36 + 7 unequal charges on the sphere S⁴ with the logarithmic repulsion −ln r

43 classical particles lie on the unit sphere in ℝ⁵: 36 of kind A with charge q = 1 and 7 of kind B with charge q = 10. A pair at chord distance r has the energy qq′ times −ln r. Enclose the lowest total energy E₀.

Bounds are rounded outwards (lower ones down, upper ones up). Unless stated otherwise, gaps come from the printed bounds, and shares of the gap are rounded so that they add up.

With t = x·y = 1 − r²/2, two unit charges have f(t) = −½ ln(2 − 2t). The zonal polynomials of S⁴ are P₁ = t, P₂ = (5t² − 1)/4, P₃ = (7t³ − 3t)/4, P₄ = (21t⁴ − 14t² + 1)/8, … By the addition theorem, Σ_ij z_i z_j P_k(t_ij) ≥ 0 for any weights z.

First take z = q. Then any h = Σ c_k P_k ≤ f with c₁, c₂, … ≥ 0 gives E₀ ≥ [11236c₀ − 736h(1)]/2, as Σq = 106 and Σq² = 736. That is the Delsarte–Yudin problem for M = 2809/184 ≈ 15.266 equal particles. If their low multipoles vanished, a particle's partners would have Σ t^j = M⟨t^j⟩ − 1, with the uniform average ⟨t^j⟩, that is −1, 2.0533, −1, 0.3085, … The best h of degree m touches f at the nodes t of their Gauss or Radau rule, with weights w, and proves 368 Σ w f. The table uses the unrounded t and w.
m | t (w) | f(t) | lower bound
1 | −0.070 (14.27) | −0.3804 | −1998
2 | −1 (1.98), 0.079 (12.29) | −0.6931, −0.3052 | −1884.5
3 | −0.616 (4.54), 0.184 (9.73) | −0.5866, −0.2446 | −1855.1

A single h touches f at the same t for all pairs, whatever their charges. Instead give pairs of the kinds a and b their own h_ab = c_ab + Σ G_k[a, b] P_k ≤ f. If the matrices G_k are positive semidefinite, each multipole term T_k = ½ Σ_ij q_i q_j G_k[a_i, a_j] P_k(t_ij) is nonnegative, and E is a constant plus Σ_pairs qq′(f − h_ab) + Σ T_k. A certificate of degree 4, checked in interval arithmetic, is
h_AA = −0.28584 + 0.6049 P₁ + 0.2964 P₂ + 0.174 P₃ + 0.075 P₄
h_AB = −0.29344 + 0.5615 P₁ + 0.2209 P₂ + 0.0739 P₃ + 0.0048 P₄
h_BB = −0.30555 + 0.5213 P₁ + 0.1647 P₂ + 0.0314 P₃ + 0.0004 P₄
The G_k pass an exact positivity test, with determinants 5.2×10⁻⁵, 2.0×10⁻⁵, 2.4×10⁻⁶, 7.0×10⁻⁶. The constant is qq′c_ab for each pair, less ½q² Σ_k G_k[a, a] for each particle:
E₀ ≥ 630 × (−0.28584) + 2520 × (−0.29344) + 2100 × (−0.30555) − 18 × 1.1503 − 350 × 0.7178 = −1833.1384.

Semidefinite programs give the best certificates. The middle columns are the dual optimum's nearest shell with at least 0.05 partners, as t (partners), and are uncertified.
degree | A around A | A around B | B around B | lower bound | seconds
1 | 0.048 (35) | −0.042 (36) | −0.139 (6) | −1993 | 0.07
2 | 0.274 (31.14) | 0.124 (29.25) | −0.05 (5.61) | −1876.7 | 0.1
4 | 0.613 (15.26) | 0.238 (22.61) | −0.029 (5.42) | −1832.85 | 0.2
5 | 0.664 (11.94) | 0.268 (20.47) | −0.019 (5.32) | −1828.73 | 0.2
6 | 0.698 (10.28) | 0.271 (18.59) | −0.008 (5.42) | −1827.47 | 0.2
10 | 0.696 (9.99) | 0.288 (17.47) | −0.011 (5.49) | −1827.25 | 0.3
18 | 0.696 (9.99) | 0.288 (17.49) | −0.011 (5.49) | −1827.25 | 0.6

The best of 800 numerical descents has its nearest pairs in these ranges (up to four in a row).
pairs | t (partners) | energy of all such pairs
A around A | 0.76 to 0.59 (9.89), 0.39 to 0.33 (3.11), 0.26 to 0.16 (4.67), 0.04 to 0.02 (2.67) | −145.951
A around B | 0.37 to 0.29 (16.57), 0.09 (1.14), −0.28 to −0.32 (15.43), −0.4 (1.14) | −846.687
B around B | 2×10⁻⁵ to −0.005 (5.14), −1 (0.86) | −833.195
So −1827.25 ≤ E₀ ≤ −1825.83. Relative to the correlation energy (the 374.3 saved over random positions), the gap is 7.8% with a single h of degree 3, and with matrices 45% at degree 1, 14% at 2, 1.9% at 4, 0.77% at 5, 0.44% at 6, 0.38% at 10 and 0.38% at 18.

From unrounded values, the last gap comes from f − h on AA pairs (36%), T₆ (18%), f − h on AB pairs (16%), T₄ (9%) and other terms, each no larger (21% in all). In the degree-18 certificate, the top eigenvectors of G₁, G₂, …, times the charges, weight a B 9.16, 7, 3.51, 0.2, −1.64, −1.66, 0.77 times as much as an A, against the charge ratio 10.